Stability against breakup of charges (+3, −1, −1, −1) of masses (2, 1.5, 1, 1) in a plane

Four point charges move in a continuous plane, with H = Σ pᵢ²/2mᵢ + Σᵢ<ⱼ qᵢqⱼ/rᵢⱼ and ħ = 1. Particles 1 to 4 have charges +3, −1, −1, −1 and masses 2, 1.5, 1, 1. E is the bottom of the spectrum, at zero total momentum, with identical particles symmetric in space. Labels such as 12 name groups of particles. Is there a bound state, and by how much?

All bounds are rounded outwards (lower ones down, upper ones up). Percentages come from the printed numbers and, except the first trial function's, are rounded down.

By the HVZ theorem the continuum starts at the lowest breakup into two fragments. A trial energy proves binding only against lower bounds on those. A fragment with no attraction counts as 0, and a pair with attraction −g/r and ν = 1/mᵢ + 1/mⱼ has −2g²/ν. Triples are bounded below by a verified local energy (Barta) or by their pairs. Upper bounds come from Gaussians or from their own breakups. Rounded outwards:
12: g = 3, ν = 7/6, energy [−15.4286, −15.4285]
13, 14: g = 3, ν = 1.5, energy −12
123, 124: [−22.9088, −22.8394], at least 48% below its pair 12
134: [−19.8836, −19.8224], at least 65% below its pair 13

The breakups, up to symmetry, are:
fragments | their charges | energy
123 + 4 | +1, −1 | [−22.9088, −22.8394]
134 + 2 | +1, −1 | [−19.8836, −19.8224]
12 + 34 | +2, −2 | [−15.4286, −15.4285]
13 + 24 | +2, −2 | −12
234 + 1 | −3, +3 | 0
The lowest is 123 + 4. If the lowest breakup has oppositely charged fragments, their 1/r tail binds them. Here every breakup is of that type. So the system is bound whatever a trial function gives.

A first trial function is exp(−Σ aᵢⱼrᵢⱼ²), with a₁₂ = 8.9, a₁₃ = a₁₄ = 2.7 and the rest zero. Its kinetic energy is Σaν ≈ (8.9 × 7/6 + 2 × 2.7 × 1.5) ≈ 18.48. Each ⟨1/r⟩ is √(2π/Ω), where Ω is the pair's resistance in a network of conductances aᵢⱼ: Ω₁₂ = 0.1124, Ω₁₃ = Ω₁₄ = 0.3704, Ω₂₃ = Ω₂₄ = 0.4827, Ω₃₄ = 0.7407. The potential energy is −3 × 7.477 − 6 × 4.119 + 2 × 3.608 + 2.913 ≈ −37.02. The total, about −18.54, is 19% short of −22.9088.

Sums of such Gaussians, symmetrized and with every aᵢⱼ locally optimized as a random search adds terms, under a growing cap on their widths, give in ball arithmetic the upper bounds U. Margins are relative, and rounded down.
Gaussians | U | margin below −22.9088 | below −22.8394 (no proof) | seconds
1 | −20.40 | −11.0% | −10.7% | 0.02
3 | −24.94 | 8.86% | 9.19% | 0.06
8 | −26.31 | 14.8% | 15.1% | 0.2
20 | −26.6387 | 16.2% | 16.6% | 0.9
60 | −26.6963 | 16.5% | 16.8% | 2.5
200 | −26.7008 | 16.5% | 16.9% | 11

U first passes −22.9088 with three Gaussians. The system is bound, by at least 3.79. A separate splitting of H into triples gives E ≥ −27.384, so the binding energy is at most 4.55.

In the last trial state (⟨1/r⟩ is rounded so as to raise the energy, and ⟨r⟩ is uncertified):
pairs | qᵢqⱼ | ⟨1/r⟩ | ⟨r⟩ | ⟨r⟩ of the pair alone
12 | −3 | 9.2012 | 0.228 | 0.194
13, 14 | −3 | 6.2388 | 0.346 | 0.250
23, 24 | +1 | 4.1381 | 0.417 | –
34 | +1 | 3.3590 | 0.506 | –